Bose–Hubbard model on the ladder with unequal legs at filling 2

Each site of the infinite ladder with unequal legs (one leg of A sites and one of B sites) holds any number of bosons, n = b†b. An A site (1/2 of all) has 2 AA bonds and 1 rung bond, and a B site has 2 BB bonds and 1 rung bond.
H = −Σ_AA K_ij − 3 Σ_BB K_ij − Σ_rung K_ij + Σ u_i, with K_ij = b_i†b_j + h.c. and u = 3n(n − 1), to which B sites add 3n.
Bound e, the lowest energy per site at mean density ⟨n⟩ = 2.

Bounds and percentage ranges are rounded outwards (lower ends down, upper ends up). Gaps and other percentages come from the printed numbers.

Anderson's bound writes H as a sum of overlapping cluster Hamiltonians h, each at least its lowest level. A chemical potential handles the density: replacing u by v = u − 7n shifts e by −14. Each h conserves N = Σ n, so small N can be diagonalized (levels at or near the minimum are rounded down, to certified floors). For the tail of large N, h is bounded by a sum of one-site floors, since ±K_ij ≤ n_i + n_j.
An AA bond has h = −K₁₂ + (1/3)(v₁ + v₂). On |2, 2⟩, |3, 1⟩, |4, 0⟩ (symmetrized) it is [−16/3, −2√3, 0; −2√3, −10/3, −2; 0, −2, 8/3]. For N = 0…5 the lowest levels are 0, −3.333, −5.903, −7.464, −8.0779, −7.702. For whole n the floor is n² − (13/3)n ≥ 0.7n − 6.1 on each end, so h ≥ 0.7N − 12.2, which is at least −8 from N = 6 on.
A BB bond has h = −3K₁₂ + (3/7)(v₁ + v₂). On |2, 2⟩, |3, 1⟩, |4, 0⟩ (symmetrized) it is [−12/7, −6√3, 0; −6√3, 6/7, −6; 0, −6, 60/7]. For N = 0…6 the lowest levels are 0, −4.714, −8.279, −10.618, −11.7158, −11.559, −10.142. For whole n the floor is (9/7)n² − 6n ≥ 3n − 108/7 on each end, so h ≥ 3N − 216/7, which is at least −9.8572 from N = 7 on.
A rung bond, from A to B, has h = −K₁₂ + (1/3)v₁ + (1/7)v₂. For N = 0…6 the lowest levels are 0, −2.785, −4.483, −5.535, −5.9655, −5.788, −5.007. For whole n the floor is n² − (13/3)n ≥ n − 7 on A and (3/7)n² − 2n ≥ n − 36/7 on B, so h ≥ N − 85/7, which is at least −5.1429 from N = 7 on.
So e ≥ 14 + 1/2 × (−8.0779) + 1/2 × (−11.7158) + 1/2 × (−5.9655) ≥ 1.120.

Trial states bound e from above. The best Gutzwiller product of one-site states that was found has probabilities P(0), P(1), … ≈ 0.016, 0.253, 0.508, 0.199, 0.023, 0.001, <0.001, … with |⟨b⟩| = 1.27 on A, and 0.039, 0.256, 0.409, 0.231, 0.057, 0.007, 0.001, <0.001, … with |⟨b⟩| = 1.37 on B. From its unrounded amplitudes, on-site energy 11.403 and hopping −8.985 give e ≤ 2.418. Products of clusters of 2 sites, holding 1/2 of the AA bonds and 1/2 of the BB bonds, give 2.338. Matrix-product states of bond dimension 2, 4, 8 and 12 give 2.236, 2.163, 2.148 and 2.147.

In the table, a cluster's bonds first have equal weights within a class, each with its share of its ends. Then each u, n and bond gets its own weight. The chemical potential is optimized for every entry. Sectors up to the listed N are certified one by one, on symmetric states, which hold the lowest level by Perron–Frobenius. A star is all the bonds at one site. Gaps from the reweighted bounds to 2.147 are relative to T = 9.09, the size of the hopping energy in the matrix-product state.
clusters | sites | N ≤ | states in the largest sector | e ≥ (equal) | e ≥ (reweighted) | gap | seconds
bonds | 2, 2, 2 | 24 | 25 | 1.120 | 1.151 | 11% | 0.2
stars | 4, 4 | 30 | 2856 | 1.779 | 1.811 | 3.7% | 7
4-rings | 4 | 14 | 344 | 1.654 | 1.654 | 5.4% | 0.2
two 4-rings on one bond | 6 | 21 | 33176 | 1.904 | 1.932 | 2.4% | 10

Once averaged over the lattice's symmetries, a state has the same ⟨n⟩, ⟨u⟩ and ⟨K⟩ throughout each class, and reweighting exploits that. The optimum of the equally weighted two 4-rings on one bond has these uncertified averages:
part | averages | its best share of the class's u or K
α: 2 A sites of degree 2 | ⟨n⟩ = 1.96, ⟨u⟩ = 7.22 | 0.27
β: 1 A site of degree 3 | ⟨n⟩ = 1.95, ⟨u⟩ = 7.25 | 0.73
γ: 2 B sites of degree 2 | ⟨n⟩ = 2.04, ⟨u⟩ = 14.88 | 0.35
δ: 1 B site of degree 3 | ⟨n⟩ = 2.05, ⟨u⟩ = 15.13 | 0.65
2 AA bonds α–β | ⟨K⟩ = 3.35 | 1.00
2 rung bonds α–γ | ⟨K⟩ = 3.46 | 0.06
1 rung bond β–δ | ⟨K⟩ = 3.38 | 0.94
2 BB bonds δ–γ | ⟨K⟩ = 3.88 | 1.00
After reweighting, ⟨u⟩ = 7.25 on A sites, ⟨u⟩ = 15.03 on B sites, ⟨K⟩ = 3.34 on AA bonds, ⟨K⟩ = 3.44 on rung bonds and ⟨K⟩ = 3.88 on BB bonds. Leaving the weights of n, of u or of the bonds unoptimized gives 1.910, 1.906 or 1.907. With all weights free, also making equivalent sites agree on every P(n) up to n = 5 adds nothing visible. At the reweighted optimum (1.932) the 6-site cluster has N = 12. Thus 1.932 ≤ e ≤ 2.147, and the Gutzwiller bound is too high by 2.9% to 5.4% of T.

With the hopping scaled by s, using reweighted 4-rings:
s | e ≥ | Gutzwiller e ≤ | its largest |⟨b⟩|
1/4 | 7.965 | 8.339 | 1.13
1/2 | 6.071 | 6.625 | 1.26
3/4 | 3.932 | 4.603 | 1.32
5/4 | −0.719 | 0.122 | 1.41
3/2 | −3.165 | −2.258 | 1.44
2 | −8.232 | −7.214 | 1.50
As e is concave in s, the true hopping energy at s = 1 is at least (−8.232 − 2.147)/1 = −10.379 and at most (2.147 − 6.071)/0.5 = −7.848.